Ising model on the square lattice, with J₁, J₂, J₃, J₄, J₆ and h

The infinite square lattice consists of the integer points (x, y), with metric R² = x² + y². Each site has a spin σ = ±1, and H = Σ J σᵢσⱼ − Σ h σᵢ, counting each pair once, with couplings labelled by symmetry class.

class | R² | example | pairs per site
1 | 1 | (0,0) to (1,0) | 2
2 | 2 | (0,0) to (1,1) | 2
3 | 4 | (0,0) to (2,0) | 2
4 | 5 | (0,0) to (2,1) | 4
6 | 9 | (0,0) to (3,0) | 2

Bound the ground-state energy per site, E₀, for (J₁, J₂, J₃, J₄, J₆, h) = (3, 1, −1, −1, 1, 1), (−6, 3, −1, 1, −1, 2), (5, −3, 4, −5, 3, 18), (4, 4, 3, −1, 1, 28) and (3, 1, 1, 1, −1, 5).

With spatial averages M = ⟨σ⟩ and C = ⟨σᵢσⱼ⟩, the energy per site is E = 2J₁C₁ + 2J₂C₂ + 2J₃C₃ + 4J₄C₄ + 2J₆C₆ − hM. An inequality that holds in every state of a small cluster can be averaged over all the cluster's symmetry images. That makes it a linear constraint on these moments in any configuration, periodic or not. Below, a, b, c, … are the values on a cluster's sites, in order, and brackets give the classes of their pairs. Each step adds a constraint that the last optimum violates, and minimizes E again. The steps were picked from a wider search, with the final certificate known.

For (3, 1, −1, −1, 1, 1), E = −M + 6C₁ + 2C₂ − 2C₃ − 4C₄ + 2C₆. Term by term, E ≥ −17 at the moments (M, C₁, C₂, C₃, C₄, C₆) = (1, −1, −1, 1, 1, −1).
On the pair a (0,0), b (3,0) [in class 6], L₁ = ⟨(1−a)(1−b)⟩ = 1 − 2M + C₆ ≥ 0. It was −2 at the last optimum; now linear programming gives E ≥ −16 at (0, −1, −1, 1, 1, −1).
On the triangle a (0,0), b (2,1), c (1,2) [bc in class 2; ab, ac in 4], ⟨(b+c−a)²⟩ = 3 + 2C₂ − 4C₄ ≥ 1, as the sum is odd, so L₂ = 1 + C₂ − 2C₄ ≥ 0. It was −2; now E ≥ −12 at (0, −1, −1, 1, 0, −1).
On (0,0), (2,0), (0,1) [ac in 1; ab in 3; bc in 4], (a−b+c)² ≥ 1 gives L₃ = 1 + C₁ − C₃ − C₄ ≥ 0. It was −1; now E ≥ −10 at (0, −1, −1, 0, 0, −1).
On (0,0), (1,0), (0,1) [ab, ac in 1; bc in 2], (a+b+c)² ≥ 1 gives L₄ = 1 + 2C₁ + C₂ ≥ 0. It was −2; now E ≥ −8 at (0, −1, 1, −1, 1, −1).
On (0,0), (1,0), (3,0) [ab in 1; bc in 3; ac in 6], (a+b+c)² ≥ 1 gives L₅ = 1 + C₁ + C₃ + C₆ ≥ 0. It was −2; now E ≥ −20/3 at (0, −1/3, −1/3, 1/3, 1/3, −1).
The certificate is E + 20/3 = (1/2)L₁ + (2/3)L₂ + (8/3)L₃ + (4/3)L₄ + (2/3)L₅ + (5/6)(1 + C₆), in which no term is negative. From above, a search of periodic cells suggests σ = −1 only where 3x + y ≡ 0, 1, 2 mod 6 (6-site cell). Per cell 8 of 12, 8 of 12, 4 of 12, 8 of 24 and 12 of 12 pairs are antiparallel, which matches the optimum, so E₀ = −20/3.
Relative to the ordering energy (a uniformly random configuration’s energy minus this one’s), 20/3, the gap went 155%, 140%, 80%, 50%, 20%, 0, and dropping one constraint reopens it to 15% (L₁), 20% (L₂), 80% (L₃), 28% (L₄) or 20% (L₅). For general couplings the multipliers are h/2 on L₁, (2J₂ + J₃ − J₁ − 4J₄)/3 on L₂, (2J₁ − 4J₂ − 2J₃ − 4J₄)/3 on L₃, (J₁ + 4J₂ − J₃ + 4J₄)/3 on L₄, (2J₁ − 4J₂ + 4J₃ − 4J₄)/3 on L₅ and (8J₂ + 8J₄ + 12J₆ − 4J₁ − 8J₃ − 3h)/6 on (1 + C₆). Varying J₆ alone, the proof holds for J₆ ≥ 7/12.

For (−6, 3, −1, 1, −1, 2), E = −2M − 12C₁ + 6C₂ − 2C₃ + 4C₄ − 2C₆. With L₁ to L₅, E ≥ −28 at (1, 1, −1, 1, −1, 1).
On (0,0), (2,1) [in class 4], L₆ = ⟨(1−a)(1−b)⟩ = 1 − 2M + C₄ ≥ 0. It was −2; now E ≥ −26 at (0, 1, −1, 1, −1, 1).
On the sites of L₄, (b+c−a)² ≥ 1 gives L₇ = 1 − 2C₁ + C₂ ≥ 0. It was −2; now E ≥ −14 at (0, 1, 1, 1, −1, 1).
On the sites of L₃, (b+c−a)² ≥ 1 gives L₈ = 1 − C₁ − C₃ + C₄ ≥ 0. It was −2; now E ≥ −12 at (0, 0, −1, 0, −1, 1).
On the sites of L₂, (a+b+c)² ≥ 1 gives L₉ = 1 + C₂ + 2C₄ ≥ 0. It was −2; now E ≥ −11 at (1/2, 0, −1, 1, 0, 1).
On (0,0), (1,1) [in class 2], L₁₀ = ⟨(1−a)(1−b)⟩ = 1 − 2M + C₂ ≥ 0. It was −1; now E ≥ −32/3 at (1/3, 1/3, −1/3, 1/3, −1/3, 1).
The certificate is E + 32/3 = (2/3)L₆ + 5L₇ + 2L₈ + (2/3)L₉ + (1/3)L₁₀ + 2(1 − C₆). Take σ = −1 only where y ≡ 0 mod 3 (3-site cell). Per cell 2 of 6, 4 of 6, 2 of 6, 8 of 12 and 0 of 6 pairs are antiparallel, which matches the optimum, so E₀ = −32/3.
Relative to the ordering energy, 32/3, the gap went 163%, 144%, 31%, 13%, 3.1%, 0, and dropping one constraint reopens it to 13% (L₆), 88% (L₇), 31% (L₈), 13% (L₉) or 3.1% (L₁₀). The simpler choice of σ = +1 everywhere has moments (1, 1, 1, 1, 1, 1), so the certificate's nonzero term is L₉ = 4, and it lies (2/3)·4 = 8/3 above the lower bound.

For (5, −3, 4, −5, 3, 18), E = −18M + 10C₁ − 6C₂ + 8C₃ − 20C₄ + 6C₆. With L₁ to L₁₀, E ≥ −56 at (1, −1, 1, −1, 1, 1).
On (0,0), (1,0) [in class 1], L₁₁ = ⟨(1−a)(1−b)⟩ = 1 − 2M + C₁ ≥ 0. It was −2; now E ≥ −43 at (1/2, 0, 1, −1, 1, 0).
On (0,0), (2,0), (1,2) [ab in 3; ac, bc in 4], (a+b−c)² ≥ 1 gives L₁₂ = 1 + C₃ − 2C₄ ≥ 0. It was −2; now E ≥ −57/2 at (1/4, −1/2, 1, 0, 1/2, −1/2).
On (0,0), (3,0), (1,1) [ac in 2; bc in 4; ab in 6], (a+b−c)² ≥ 1 gives L₁₃ = 1 − C₂ − C₄ + C₆ ≥ 0. It was −1; now E ≥ −70/3 at (0, −1, 1, −1/3, 1/3, 1/3).
On (0,0), (1,0), (2,0) [ab, bc in 1; ac in 3], (a+b+c)² ≥ 1 gives L₁₄ = 1 + 2C₁ + C₃ ≥ 0. It was −4/3; now E ≥ −23 at (1/2, 0, 1, −1, 0, 0).
On (0,0), (2,0) [in class 3], L₁₅ = ⟨(1−a)(1−b)⟩ = 1 − 2M + C₃ ≥ 0. It was −1; now E ≥ −68/3 at (1/3, −1/3, 1, −1/3, 1/3, 1/3).
On the straight row a (−1,0), b (0,0), c (1,0), d (2,0) [ab, bc, cd in 1; ac, bd in 3; ad in 6], ⟨(a+b+c+d−1)²⟩ = 5 − 8M + 6C₁ + 4C₃ + 2C₆ ≥ 1, so L₁₆ = 2 − 4M + 3C₁ + 2C₃ + C₆ ≥ 0. It was −2/3; now E ≥ −45/2 at (1/4, −1/2, 1, 0, 1/2, 1/2).
On a (−1,−1), b (0,0), c (1,0), d (0,1) [bc, bd in 1; ab, cd in 2; ac, ad in 4], ⟨(b+c+d−a−1)²⟩ = 5 − 4M + 4C₁ − 4C₄ ≥ 1, so L₁₇ = 1 − M + C₁ − C₄ ≥ 0. It was −1/4; now E ≥ −156/7 at (3/7, −1/7, 1, −1/7, 3/7, 3/7).
On a (0,−1), b (−1,0), c (1,0), d (2,0), e (0,1) [cd in 1; ab, ac, be, ce in 2; ae, bc in 3; ad, de in 4; bd in 6], ⟨(b+c+d−a−e)²⟩ = 5 + 2C₁ − 8C₂ + 4C₃ − 4C₄ + 2C₆ ≥ 1, so L₁₈ = 2 + C₁ − 4C₂ + 2C₃ − 2C₄ + C₆ ≥ 0. It was −20/7; now E ≥ −41/2 at (1/2, 0, 1/4, 0, 1/2, 0).
The certificate is E + 41/2 = (35/8)L₁ + (5/8)L₁₁ + (19/4)L₁₂ + (1/8)L₁₆ + (15/2)L₁₇ + (3/2)L₁₈. Take σ = −1 only at (0,0), (2,1), (1,2), (3,3), with periods (4,0), (0,4) (16-site 4×4 cell). Per cell 16 of 32, 12 of 32, 16 of 32, 16 of 64 and 16 of 32 pairs are antiparallel, which matches the optimum, so E₀ = −41/2.
Relative to the ordering energy, 41/2, the gap went 173%, 110%, 39%, 14%, 12%, 11%, 9.8%, 8.7%, 0, and dropping one constraint reopens it to 6.6% (L₁), 5.2% (L₁₂), 0.81% (L₁₆), 7.3% (L₁₇) or 8.7% (L₁₈). Dropping just L₁₁ costs nothing. As M = 1/2 − (1/8)L₁ − (7/8)L₁₁ − (1/4)L₁₂ + (1/8)L₁₆ + (1/2)L₁₇, any configuration within ε of E₀ has 1/2 − (7/5)ε ≤ M ≤ 1/2 + ε.

For (4, 4, 3, −1, 1, 28), E = −28M + 8C₁ + 8C₂ + 6C₃ − 4C₄ + 2C₆. With L₁ to L₁₈, E ≥ −16 at (1/2, 0, 0, 0, 1/2, 0).
On the centred square a (0,−1), b (−1,0), c (0,0), d (1,0), e (0,1) [ac, bc, cd, ce in 1; ab, ad, be, de in 2; ae, bd in 3], ⟨(a+b+c+d+e−2)²⟩ = 9 − 20M + 8C₁ + 8C₂ + 4C₃ ≥ 1, so L₁₉ = 2 − 5M + 2C₁ + 2C₂ + C₃ ≥ 0. It was −1/2; now E ≥ −72/5 at (3/5, 1/5, 1/5, 1/5, 3/5, 1/5).
The certificate is E + 72/5 = 2L₁ + (8/5)L₁₀ + (8/5)L₁₁ + 2L₁₂ + (4/5)L₁₅ + (16/5)L₁₉. Take σ = −1 only where 2x − y ≡ 0 mod 5 (5-site √5×√5 cell). Per cell 4 of 10, 4 of 10, 4 of 10, 4 of 20 and 4 of 10 pairs are antiparallel, which matches the optimum, so E₀ = −72/5.
Relative to the ordering energy, 72/5, the gap went 11%, 0, and dropping one constraint reopens it to 5.6% (L₁), 3.2% (L₁₅) or 11% (L₁₉). Dropping just L₁₀, L₁₁ or L₁₂ costs nothing. For general couplings the multipliers are 2J₆ on L₁, (2J₂ + 2h − 8J₁ − 8J₃ − 8J₄ − 8J₆)/5 on L₁₀, (2J₁ − 8J₂ − 8J₃ − 8J₄ − 8J₆ + 2h)/5 on L₁₁, −2J₄ on L₁₂, (6J₃ + 6J₄ + h − 4J₁ − 4J₂ − 4J₆)/5 on L₁₅ and (4J₁ + 4J₂ + 4J₃ + 4J₄ + 4J₆ − h)/5 on L₁₉. Varying J₄ alone, the proof holds for −5/3 ≤ J₄ ≤ 0. Above 0 the structure is beaten by σ = −1 only at (0,0), (2,1), (1,2), (3,3), with periods (4,0), (0,4) (16-site 4×4 cell), with moments (1/2, 0, 1/4, 0, 1/2, 0).

For (3, 1, 1, 1, −1, 5), E = −5M + 6C₁ + 2C₂ + 2C₃ + 4C₄ − 2C₆. With L₁ to L₁₉, E ≥ −107/13 at (3/13, −7/13, 1/13, 1/13, −7/13, 1).
On a (0,0), b (1,0), c (2,0), d (0,1), e (1,1), f (2,1) [ab, ad, bc, be, cf, de, ef in 1; ae, bd, bf, ce in 2; ac, df in 3; af, cd in 4], ⟨(a+b+c+d+e+f−1)²⟩ = 7 − 12M + 14C₁ + 8C₂ + 4C₃ + 4C₄ ≥ 1, so L₂₀ = 3 − 6M + 7C₁ + 4C₂ + 2C₃ + 2C₄ ≥ 0. It was −36/13; now E ≥ −8 at (0, −1, 1, 1, −1, 1).
On the sites of L₁₃, (b+c−a)² ≥ 1 gives L₂₁ = 1 − C₂ + C₄ − C₆ ≥ 0. It was −2; now E ≥ −31/6 at (−1/6, 0, −1/3, −1, −1/3, 1).
On the sites of L₁₂, (a+b+c)² ≥ 1 gives L₂₂ = 1 + C₃ + 2C₄ ≥ 0. It was −2/3; now E ≥ −5 at (−1/3, −1/3, −1/3, −1/3, −1/3, 1).
On a (0,−1), b (−1,0), c (0,0), d (1,0), e (2,0), f (0,1), g (1,1), k (2,1), l (1,2) [ac, bc, cd, cf, de, dg, ek, fg, gk, gl in 1; ab, ad, bf, cg, df, dk, eg, fl, kl in 2; af, bd, ce, dl, fk in 3; ae, ag, bg, ck, cl, ef, el in 4; ak, bl in a further class 5, with R² = 8; be in 6; al, bk in a further class 7, with R² = 10], ⟨(a−b+c+d+2e+f+g+k+l−1)²⟩ = 13 − 16M + 20C₁ + 12C₂ + 8C₃ + 16C₄ − 4C₆ ≥ 1, so L₂₃ = 3 − 4M + 5C₁ + 3C₂ + 2C₃ + 4C₄ − C₆ ≥ 0. It was −4/3; now E ≥ −151/33 at (7/33, −7/33, 5/33, −19/33, 5/33, 1).
On the sites of L₅, (b+c−a)² ≥ 1 gives L₂₄ = 1 − C₁ + C₃ − C₆ ≥ 0. It was −4/11; now E ≥ −41/9 at (1/9, −1/3, 1/9, −1/3, 1/9, 1).
The certificate is E + 41/9 = (1/18)L₁₄ + (11/18)L₂₀ + (13/9)L₂₁ + (1/3)L₂₃ + (1/18)L₂₄ + (1/6)(1 − C₆). Take σ = −1 only at (0,0), (2,0), (1,1), (0,2), with periods (3,0), (0,3) (9-site 3×3 cell). Per cell 12 of 18, 8 of 18, 12 of 18, 16 of 36 and 0 of 18 pairs are antiparallel, which matches the optimum, so E₀ = −41/9.
Relative to the ordering energy, 41/9, the gap went 81%, 76%, 13%, 9.8%, 0.44%, 0, and dropping one constraint reopens it to 0.98% (L₁₄), 9.8% (L₂₀), 30% (L₂₁), 9.8% (L₂₃) or 0.44% (L₂₄). As C₁ = −1/3 + (1/3)L₁₄ − (1/3)L₂₄ + (1/3)(1 − C₆), any configuration within ε of E₀ has −1/3 − 6ε ≤ C₁ ≤ −1/3 + 6ε.

The searches whose results were kept took 0.7 s.